Zero-point energy of ³⁹K¹⁶O⁻ from local energies

The ³Π state of ³⁹K¹⁶O⁻, not rotating and with electron spin ignored, is modelled in cm⁻¹ on the whole line by

H = −2.512 d²/dx² + V, V = 9180y² − 100y³ + 600y⁴, y = 1 − e⁻ˣ < 1.

Here x = 1.3(r − 2.501) for a bond length r in Å, and the reduced mass 11.34 u gives the kinetic coefficient K = 2.512. V was fitted to CCSD(T)/def2-TZVPPD energies from 2.15 to 3.13 Å (rms error 4 cm⁻¹ about its unrounded minimum) and made to keep a single well outside that range; the rounded numbers define H.

Enclose the lowest eigenvalue E₀, and test the spectroscopic formulas for ³⁹K¹⁶O⁻ against it. All claims are about this model, not about experiment.

Bounds, including any figure marked "at least", are rounded outwards (lower ones down, upper ones up). Slacks and percentages come from the printed numbers.

Expanding, V = 9180(x² − 1.011x³ + 0.665x⁴ + …). Perturbation theory then gives levels Y₀₀ + ωₑ(v + ½) − ωₑxₑ(v + ½)², with ωₑ = 2√(2.512·9180) = 303.711442, ωₑxₑ = 2.307330 and Dunham's constant Y₀₀ = 0.064924.

A Morse curve D(y − η)² has levels (2v + 1)√(KD)(1 − η) − K(v + ½)². With D = 9185 and η = 4×10⁻⁵, V minus that curve is about −1.47×10⁻⁵ + 0.7348y − 5y² − 100y³ + 600y⁴, which is at least −0.04 (lowest at y = 0.139). So

E₀ ≥ √(2.512·9185)·0.99996 − 2.512/4 − 0.04 ≥ 151.22.

For A = d/dx + W(y), H = K A†A + U with U = V − KW² + K(1 − y)dW/dy, so E₀ ≥ min U. A linear W repeats the Morse comparison. A term wy² in W would cancel the −100y³ at w ≈ −0.329, and keeps U bounded below for |w| < √(600/2.512) = 15.5. Take

W = −0.5054 + 60.49y − 0.32y²,
U ≈ 151.3092 + 0.03339y − 10.71y² − 2.751y³ + 599.7y⁴.

U has minima 151.2605 at y = −0.094 and 151.2622 at y = 0.095, so E₀ ≥ 151.260. That removes 33% of the Morse bound's slack. It is still 0.083 under the best upper bound below, 151.3428627. In an uncertified grid solution the discarded K⟨A†A⟩ accounts for 0.00012 cm⁻¹, and the rest is the mean of U above the bound.

From above, take φ = exp(−60.09x − 60.6e⁻ˣ). Integrating by parts, 121.2⟨yⁿ⁺¹⟩ = (1.02 − n)⟨yⁿ⟩ + n⟨yⁿ⁻¹⟩, so ⟨y⟩ = 0.008416, ⟨y²⟩ = 0.0082522138, ⟨y³⟩ = 7.215×10⁻⁵ and ⟨y⁴⟩ = 0.000203084. The kinetic energy is 2.512·60.09/2, and

E₀ ≤ ⟨H⟩ ≈ 75.473040 + 75.755323 − 0.007215 + 0.121850, at most 151.34300.

The local energy Hφ/φ ≈ 151.574 + 3.045y − 44.97y² − 100y³ + 600y⁴ has variance σ² = 0.12704. Also V ≥ 9200y² − 1, which puts E₁ above 449.4. Temple's inequality, E₀ ≥ ⟨H⟩ − σ²/(E₁ − ⟨H⟩), then lowers ⟨H⟩ by 0.12704/(449.4 − 151.34300) ≈ 0.000426, to E₀ ≥ 151.34257.

Now multiply φ by a polynomial F(y). Any positive ψ gives Barta's bound E₀ ≥ min Hψ/ψ, which is the factorization with W = −ψ′/ψ; a linear program chooses F for it. Temple's bound uses the F of lowest energy (Ritz's). Each slack is the distance below 151.3428627, relative to the anharmonic shift |E₀ − ωₑ/2| = 0.513.

degree ≤ | Barta | slack | Temple | slack | Ritz (upper) | time
0 | 150.30 | 203% | 151.34257 | 0.057% | 151.34300 | 200 ms
2 | 151.19 | 30% | 151.34256 | 0.059% | 151.34297 | 400 ms
4 | 151.274 | 13% | 151.3428600 | 0.00053% | 151.3428634 | 500 ms
6 | 151.3413 | 0.30% | 151.3428626 | 1.9×10⁻⁵% | 151.3428627 | 700 ms
8 | 151.342817 | 0.0089% | 151.3428626 | 1.9×10⁻⁵% | 151.3428627 | 1.1 s

Barta's certificate for degree ≤ 4 is F = 1 − 0.0043y + 0.054y² + 0.155y³ + 0.034y⁴. Its local energy dips to 151.2751 at y = −0.091 and 151.2747 at y = 0.083, while φ has an rms width of 0.090 in y. Sturm's theorem shows that neither F nor (H − 151.274)(Fφ)/φ has a root with y ≤ 1.

Barta's bound passes Temple's for φ alone at degree 8. For ³⁹K¹⁶O⁻ the best enclosure is 151.3428626 ≤ E₀ ≤ 151.3428627 cm⁻¹. Hence ωₑ/2 = 151.856 is too high by at least 0.51, ωₑ/2 − ωₑxₑ/4 = 151.2789 is too low by at least 0.063 and ωₑ/2 − ωₑxₑ/4 + Y₀₀ = 151.343813 is too high by at least 0.00094.

Gaps and ratios use the printed bounds unless stated. Intermediate decimals and uncertified values are each rounded from full precision, but the tested formulas use the printed constants. The final lower bound is the table's at degree 6, and the worked certificates are lower rungs.